Moment hierarchy for a compass–Heisenberg-type model on the star lattice, K = (−1, −1), J = 1

Spins 1/2 with Pauli matrices σ = (X, Y, Z) sit on the infinite star lattice (3.12²). Its 2D cell has six sites (A1 to A6), and A4(0,−1) is A4 shifted by (0,−1) cells. Each cell's nine bonds form two symmetry classes:
class 1, K₁ = −1: x-bonds A1–A2, A1–A6, A2–A6, A3–A4, A3–A5, A4–A5 (making triangles)
class 2, K₂ = −1: y-bonds A1–A4(0,−1), A2–A3, A5–A6(1,0) (making dimers)
H = Σ K σᵞᵢσᵞⱼ + J Σ σᵢ·σⱼ counts each bond once, with J = 1. Here γ is the bond's own axis. Bound the ground-state energy per site, e.

Bounds and proved ranges are rounded outwards (lower ends down, upper ends up), and a tiny safety margin can shift even round values. Gaps and percentages come from the printed numbers.

Let k₁, k₂ be the means of ⟨σᵞσᵞ⟩ over each class and c₁, c₂ those of ⟨σ·σ⟩ over each class. Then e = −k₁ − 0.5 k₂ + c₁ + 0.5 c₂. One bond is diagonal in Bell states, with levels −2, 2, 0, 0. Term by term, e ≥ −(3/2) × 2 = −3.0000.

Any state bounds e from above. These repeat a unit along the given cell vectors, perhaps with commuting or disjoint gates on top, so that interval arithmetic can evaluate them on the infinite lattice.
optimized unit | repeated by | e ≤
six unentangled spins | (1,0) (0,1) | −0.8333
six spins with 9 commuting gates exp(−iθSᶻSᶻ), one a bond, in local axes | (1,0) (0,1) | −1.1583
one 12-site cluster | (1,0) (1,−2) | −1.1549
one 12-site cluster joined by three 4-site gates | (1,0) (1,−2) | −1.2281

The matrix ⟨P†Q⟩ over any list of operators is positive semidefinite in every state. A ground state averaged over symmetries keeps its energy, so entries can be equated under translations and 12 point operations, and many vanish or coincide by spin symmetries and time reversal. Optimizing over the remaining entries, or moments, is a semidefinite program, whose dual certificate is verified in interval arithmetic. The list is centred on A1, with 1 included, and reach is the sum of an operator's sites' distances from the centre, in bonds. For example, with A1, A2, A4(0,−1), A6 as sites 0 to 3, the matrix's real part includes
P \ Q | X₀ | X₁ | X₂ | iZ₀Y₂ | iZ₀Y₃
X₀ | 1 | k₁ | ⟨X₀X₂⟩ | k₂ | ⟨Y₀Y₃⟩
X₁ | k₁ | 1 | ⟨X₁X₂⟩ | 0 | 0
X₂ | ⟨X₀X₂⟩ | ⟨X₁X₂⟩ | 1 | −⟨Z₀Z₂⟩ | 0
iZ₀Y₂ | k₂ | 0 | −⟨Z₀Z₂⟩ | 1 | ⟨Y₂Y₃⟩
iZ₀Y₃ | ⟨Y₀Y₃⟩ | 0 | 0 | ⟨Y₂Y₃⟩ | 1

rung | operators added (how many) | moments | e ≥ | relative gap to −1.2281 | uncertified k₁, k₂, c₁, c₂ | seconds
1 | X, Y, Z to reach 1 (12); H's own bond strings to reach 1 (9) | 9 | −1.4350 | 17% | −0.28, −0.68, −0.98, −2.15 | <0.1
2 | X, Y, Z to reach 5 (102); H's own bond strings to reach 6 (51) | 306 | −1.4196 | 16% | −0.25, −0.80, −0.87, −2.40 | <0.1
3 | other Pauli strings on bonds to reach 4 (54) | 393 | −1.3453 | 9.5% | −0.19, −0.73, −0.75, −2.29 | 0.2
4 | products of spins two steps apart to reach 3 (72) | 735 | −1.3359 | 8.8% | −0.16, −0.77, −0.70, −2.35 | 0.4
5 | three-spin products to reach 2 (81) | 1302 | −1.3110 | 6.8% | −0.18, −0.75, −0.70, −2.33 | 1
6 | X, Y, Z to reach 6 (144); H's own bond strings to reach 8 (81); other Pauli strings on bonds to reach 8 (162); products of spins two steps apart to reach 5 (144); three-spin products to reach 6 (432) | 6963 | −1.2859 | 4.7% | −0.16, −0.74, −0.66, −2.33 | 80
Three-spin products live on connected triples.

Starting from rung 5's −1.3110, each group of operators is either dropped or extended by one shell, and the extensions' gains were used to choose rung 6:
operators | e ≥ if dropped | next reach (how many) | moments | e ≥ if extended
X, Y, Z | −1.3221 | 6 (144) | 1701 | −1.3090
H's own bond strings | −1.3130 | 7 (75) | 1551 | −1.3077
other Pauli strings on bonds | −1.3231 | 5 (90) | 1518 | −1.3018
products of spins two steps apart | −1.3181 | 4 (126) | 1695 | −1.3097
three-spin products | −1.3359 | 3 (189) | 1533 | −1.2990
Dropping three-spin products costs most, 0.0249 or 30% of that rung's gap. Of the extensions that were run, that of three-spin products gains most, 0.012 or 14% of that rung's gap.

Rung 6 raises the −3.0000 found by hand to −1.2859, with a separate certificate that isn't printed. So −1.2859 ≤ e ≤ −1.2281, which is 0.3948 to 0.4526 below the unentangled state's −0.8333. Diagonalizing 12 sites with periods (1,0) (1,−2) gives an uncertified −1.3128, which the lower bound rules out for the infinite lattice. Minimizing and maximizing a mean under rung 5 and e ≤ −1.2281 bounds it too.
symmetry-averaged mean | rung 6, uncertified | best trial state | proved range
k₁ | −0.165 | −0.135 | −0.333 to 0.107
k₂ | −0.743 | −0.689 | −0.960 to −0.381
c₁ | −0.658 | −0.587 | not run
c₂ | −2.327 | −2.240 | −2.816 to −1.595

At other values of J, rung 5 and a state with commuting gates, its repeating unit and angles chosen afresh for each row, give these bounds, beside the rung's uncertified means:
J | e ≥ | e ≤ | relative gap | k₁ | k₂ | c₁ | c₂
0.25 | −0.8973 | −0.8958 | 0.17% | 0.97 | 0.18 | 0.96 | −0.63
0.5 | −0.7501 | −0.7499 | 0.027% | 1.00 | 0.00 | 1.00 | −1.00
0.75 | −0.8589 | −0.7806 | 10% | −0.03 | −0.74 | −0.50 | −2.36
1.25 | −1.7813 | −1.5494 | 15% | −0.21 | −0.75 | −0.74 | −2.30
1.5 | −2.2562 | −1.9452 | 16% | −0.23 | −0.75 | −0.76 | −2.29
2 | −3.2108 | −2.7418 | 17% | −0.24 | −0.75 | −0.77 | −2.28